A relativistic kinetic energy with a linear-plus-cubic potential in three dimensions

(a) A particle in three dimensions has H = √(p² + M²) + V with M = 1 and V = 4r³ + r/2 (ħ = c = 1). Enclose its lowest energy E₀ with angular momentum ℓ = 1.
(b) As in (a), with M = 2.

Bounds are rounded outwards (lower ones down, upper ones up), and Kato's constant is rounded down. Gaps and percentages come from the rounded numbers as printed.

(a) Writing ψ = rYf(r), with Y a spherical harmonic, makes f a radial function in 5 dimensions, on which |p| acts as it does there. As e^(−t|p|) preserves positivity, Barta's |p| ≥ (|p|φ)/φ holds for φ > 0. On the Poisson kernel b(b² + r²)^(−3), and on its integral over b, |p| acts as −∂/∂b. By Cauchy–Schwarz, √(p² + M²) ≥ k|p| + M√(1 − k²) for 0 ≤ k ≤ 1.

Kato's inequality has the constant π/2 > 25/16 here, so |p| ≥ (25/16)/r. With k = 12/13 and U = V + (12/13)((25/16)/r),
  r(U − 7/2) = 4r⁴ + r²/2 − 7r/2 + 75/52 = (r − 7/12)²(4r² + 14r/3 + 49/12) + (1/2)(r − 35/108)² + 199/606528 ≥ 0
so E₀ ≥ 7/2 + 5/13 = 101/26 > 3.88.

φ = (1/4 + r²)^(−2) gives |p| ≥ 2/(1/4 + r²). With k = 24/25 and U = V + (24/25)(2/(1/4 + r²)),
  (4r² + 1)(U − 106/25) = 16r⁵ + 6r³ − 424r²/25 + r/2 + 86/25 = r(r − 2/3)²(16r² + 64r/3 + 82/3) + (6752/675)(r − 7/12)² + 89r/4050 + 44/1215 ≥ 0
so E₀ ≥ 106/25 + 7/25 = 113/25 = 4.52.

φ = (16/25 + r²)^(−3) gives |p| ≥ (4 − 5r²/4)/(16/25 + r²). With k = 24/25 and U = V + (24/25)((4 − 5r²/4)/(16/25 + r²)),
  (25r² + 16)(U − 113/25) = 100r⁵ + 153r³/2 − 143r² + 8r + 592/25 = r(r − 2/3)²(100r² + 400r/3 + 1259/6) + (2093/27)(r − 11/20)² + r/90 + 2491/10800 ≥ 0
so E₀ ≥ 113/25 + 7/25 = 24/5 = 4.8.

Upper bound. The state f = e^(−a²r²/2) has ⟨H⟩ ≤ √(5a²/2 + 1) + 32/(√π·a³) + 4/(3√π·a), by concavity of the root. That is least near a = 2.49, and a = 5/2 gives E₀ ≤ √266/4 + 256/(125√π) + 8/(15√π) < 5.54.

So 4.80 ≤ E₀ ≤ 5.54, a gap of 17% of the height above M + min V (4.36). Numerically (uncertified) E₀ ≈ 5.361. On the same scale the lower bounds 3.88, 4.52 and 4.80 miss it by 34%, 19% and 13%, and the upper by 4.1%.

(b) Kato's inequality has the constant π/2 > 25/16 here, so |p| ≥ (25/16)/r. With k = 4/5 and U = V + (4/5)((25/16)/r),
  r(U − 16/5) = 4r⁴ + r²/2 − 16r/5 + 5/4 = 4(r² − 3/10)² + (29/10)(r − 16/29)² + 21/2900 ≥ 0
so E₀ ≥ 16/5 + 6/5 = 22/5 = 4.4.

φ = (9/25 + r²)^(−2) gives |p| ≥ (12/5)/(9/25 + r²). With k = 4/5 and U = V + (4/5)((12/5)/(9/25 + r²)),
  (25r² + 9)(U − 19/5) = 100r⁵ + 97r³/2 − 95r² + 9r/2 + 69/5 = (r − 3/5)²(100r³ + 120r² + 313r/2 + 88/5) + 32(r − 12/25)² + 57/625 ≥ 0
so E₀ ≥ 19/5 + 6/5 = 5.

φ = (9/16 + r²)^(−3) gives |p| ≥ (15/4 − 4r²/3)/(9/16 + r²). With k = 12/13 and U = V + (12/13)((15/4 − 4r²/3)/(9/16 + r²)),
  (16r² + 9)(U − 35/8) = 64r⁵ + 44r³ − 1166r²/13 + 9r/2 + 1665/104 = (r − 13/20)²(64r³ + 416r²/5 + 3128r/25 + 61444/1625) + 99r/125 + 11107/325000 ≥ 0
so E₀ ≥ 35/8 + 10/13 = 535/104 > 5.14.

Upper bound. The state f = e^(−a²r²/2) has ⟨H⟩ ≤ √(5a²/2 + 4) + 32/(√π·a³) + 4/(3√π·a), by concavity of the root. That is least near a = 2.54, and a = 5/2 gives E₀ ≤ √314/4 + 256/(125√π) + 8/(15√π) < 5.89.

So 5.14 ≤ E₀ ≤ 5.89, a gap of 20% of the height above M + min V (3.75). Numerically (uncertified) E₀ ≈ 5.750. On the same scale the lower bounds 4.40, 5.00 and 5.14 miss it by 36%, 20% and 16%, and the upper by 3.7%.